Energy bounds for the spin-3/2 XX–Ising chain with bonds from the substitution A → ABB, B → AA

An infinite chain has spins Sₙ of length 3/2 (ħ = 1). A bond of type A adds SˣₙSˣₙ₊₁ + SʸₙSʸₙ₊₁ to H, and one of type B adds 0.5 SᶻₙSᶻₙ₊₁. The letters are those of the infinite word that A → ABB, B → AA generates. Bound the ground-state energy per site, e.

Bounds are rounded outwards (lower ones down, upper ones up). Gaps come from the printed bounds.

The word begins ABBAAAAABBABBABBABBABBAA. The letter counts transform by [[1, 2], [2, 0]], with leading eigenvalue (1 + √17)/2, so A and B have frequencies (−3 + √17)/2 and (5 − √17)/2. Counting longer words in the substituted ones gives theirs likewise. Share each term equally among the windows of three spins that hold it. H is the sum of the windows' operators, so e is at least the mean of their lowest levels.

bonds | frequency | operator | lowest level
AA | (−11 + 3√17)/4 | 0.5 (Sˣ₁Sˣ₂ + Sʸ₁Sʸ₂) + 0.5 (Sˣ₂Sˣ₃ + Sʸ₂Sʸ₃) | −2.5443
AB | (5 − √17)/4 | 0.5 (Sˣ₁Sˣ₂ + Sʸ₁Sʸ₂) + 0.25 Sᶻ₂Sᶻ₃ | −1.4974
BA | (5 − √17)/4 | 0.25 Sᶻ₁Sᶻ₂ + 0.5 (Sˣ₂Sˣ₃ + Sʸ₂Sʸ₃) | −1.4974
BB | (5 − √17)/4 | 0.25 Sᶻ₁Sᶻ₂ + 0.25 Sᶻ₂Sᶻ₃ | −1.125

So e ≥ −1.7742.

On four spins equal shares give −1.7151. Shares may depend on the word, if they still add up along the chain. These optimized and rounded ones do better:

bonds | frequency | operator | lowest level
AAA | (−33 + 9√17)/16 | 0.25 (Sˣ₁Sˣ₂ + Sʸ₁Sʸ₂) + 0.5 (Sˣ₂Sˣ₃ + Sʸ₂Sʸ₃) + 0.25 (Sˣ₃Sˣ₄ + Sʸ₃Sʸ₄) | −2.5011
AAB | (−11 + 3√17)/16 | 0.25 (Sˣ₁Sˣ₂ + Sʸ₁Sʸ₂) + 0.75 (Sˣ₂Sˣ₃ + Sʸ₂Sʸ₃) + 0.5 Sᶻ₃Sᶻ₄ | −2.9252
ABB | (5 − √17)/4 | 0 | 0
BAA | (−11 + 3√17)/16 | 0.5 Sᶻ₁Sᶻ₂ + 0.75 (Sˣ₂Sˣ₃ + Sʸ₂Sʸ₃) + 0.25 (Sˣ₃Sˣ₄ + Sʸ₃Sʸ₄) | −2.9252
BAB | (31 − 7√17)/16 | 0.5 Sᶻ₁Sᶻ₂ + Sˣ₂Sˣ₃ + Sʸ₂Sʸ₃ + 0.5 Sᶻ₃Sᶻ₄ | −3.5322
BBA | (5 − √17)/4 | 0 | 0

So e ≥ −1.6149.

From above, cut the chain into blocks in symmetrized ground states, so that cut bonds average to zero. For example, open blocks have ground energies −2.803 for A, −1.125 for B, −7.553 for AAA, −5.419 for AAB, −4.120 for ABB and −3.532 for BAB. Optimized cuts give e ≤ −1.094 for blocks of up to 2 spins, −1.330 for 4, −1.494 for 6 and −1.526 for 8. With up to six, the main blocks are AAAAA (51% of the spins), BAB (27%) and ABBA (17%). After 7 substitutions A and B become blocks of 803 and 622 spins that tile the chain with the frequencies of A and B. On them, matrix-product states of bond dimension 16 have energies of at most −1249.25 and −1001.77, so the mean energy over the mean length gives e ≤ −1.576.

In the optimized lower bounds below, each window may pass to the next any operator on their common spins, which can beat the shares printed above. A gap is the distance to −1.576, as a fraction of |e| ≈ 1.576.

spins | words | equal shares | gap | optimized | gap | time
3 | 4 | −1.7742 | 13% | −1.745 | 11% | 0.5 s
4 | 6 | −1.7151 | 8.8% | −1.603 | 1.7% | 3 s

Hence −1.603 ≤ e ≤ −1.576. The lower bound comes from the optimized windows of four spins in this table, by a separate certificate that is not printed.